80 bosons in a double well with attraction: bounds from sums of squares

80 bosons share two modes, with hopping 100 and on-site interaction U = −1. S_z is half the population difference, and a constant is dropped. On the 81 states of S = 40, with [S_x, S_y] = iS_z,
H = −S_z² − 200 S_x.
Bound the lowest eigenvalue E.

Bounds are rounded outwards (lower ones down, upper ones up). Gaps and percentages come from the printed numbers, unless stated otherwise.

A coherent state along the unit vector n has ⟨S_x²⟩ = 1580 n_x² + 20, so ⟨H⟩ = −1580 n_z² − 8000 n_x − 20. At n = (1, 0, 0), E ≤ −8020.00. At the unrounded minimum the curvatures of ⟨H⟩/S are 121.0 and 200.0, so harmonic fluctuations would lower its −8020.000 by (√200.0 − √121.0)²/4, to −8022.468 (uncertified). With m the projection on the unrounded best n, the states m = 39 and 38 lie 161 and 322 above m = 40, and |⟨40|H|38⟩| ≈ 28.1. Mixing m ≥ 38 gives E ≤ −8022.435, m ≥ 36 gives E ≤ −8022.487 and m ≥ 32 gives E ≤ −8022.488.

Berezin–Lieb. H is an integral over coherent-state projectors, which resolve the identity, of a function found by S_x → 41 n_x and S_x² → 41·41.5 n_x² − 20.5. So E is at least that function's minimum on the sphere. The function is −1701.5 n_z² − 8200 n_x + 20.5. Adding 4100.615 (n² − 1) and completing squares, E ≥ 20.5 − 4100.615 − 4100²/4100.615 ≥ −8179.51.

Real squares. Adding 2.47 times the Casimir S_x² + S_y² + S_z² = 1640 gives H + 4050.8 = 2.47 S_x² + 2.47 S_y² + 1.47 S_z² − 200 S_x. Completing each square, E ≥ −4050.8 − 100²/2.47 ≥ −8099.39. Equality would need the sharp values S_x ≈ 40.5, S_y = 0 and S_z = 0, against ΔS_y ΔS_z ≥ |⟨S_x⟩|/2 ≈ 20.25.

Complex squares are positive too, and bring in the commutators:
A = 2.477 S_x − 99.04365, A†A = 6.135529 S_x² − 490.6622421 S_x + 9809.6446053225,
B = 1.477 S_z − 1.9127 iS_y, B†B = 3.65842129 S_y² + 2.181529 S_z² − 2.8250579 S_x.
With 2.477 times the Casimir,
H + 4062.28 = 2.477 S_x² + 2.477 S_y² + 1.477 S_z² − 200 S_x = A†A/2.477 + B†B/1.477 + r S_y² − 99.04365²/2.477,
where r = 2.477 − 1.9127²/1.477 ≈ 7.3×10⁻⁵ > 0. So E ≥ −4062.28 − 99.04365²/2.477 ≥ −8022.573.

Diagonalization gives E ≤ −8022.48862, which is about 2.49 below the best coherent state's −8020.000. Gaps are shares of that 2.49. The ground state's unrounded moments give ⟨A†A/2.477⟩ ≈ 0.080, ⟨B†B/1.477⟩ ≈ 0.0028 and ⟨r S_y²⟩ ≈ 0.0011. The harmonic estimate is too high by 0.83%. The best sums of squares of polynomials of degree d in the spin give these bounds, beside the (uncertified) moments of their dual solutions. Each row has its own certificate, which isn't printed, so d = 1 can beat the rounded squares above.
d | operators | E ≥ | gap | ⟨S_x²⟩ | ⟨S_y²⟩ | ⟨S_z²⟩ | ⟨S_x⟩ | time
1 | 4 | −8022.57140 | 3.3% | 1598.67 | 15.44 | 25.89 | 39.98 | 30 ms
2 | 9 | −8022.48863 | 0.00040% | 1598.76 | 15.57 | 25.67 | 39.98 | 70 ms
exact | – | −8022.48863 | – | 1598.76 | 15.57 | 25.67 | 39.98 | –

For other spins, with the linear terms multiplied by S/40, the energy, that scale and each method's gap are below. The row S = 40 uses the figures above, and the others unrounded ones.
S | E ≤ | scale | Berezin–Lieb | real squares | d = 1 | d = 2
10 | −505.58 | 0.585 | 6653% | 3218% | 14% | ≤0.01%
20 | −2011.21 | 1.22 | 6422% | 3131% | 6.7% | ≤0.01%
40 | −8022.48 | 2.49 | 6306% | 3088% | 3.3% | 0.00040%
80 | −32045.02 | 5.03 | 6254% | 3069% | 1.7% | ≤0.01%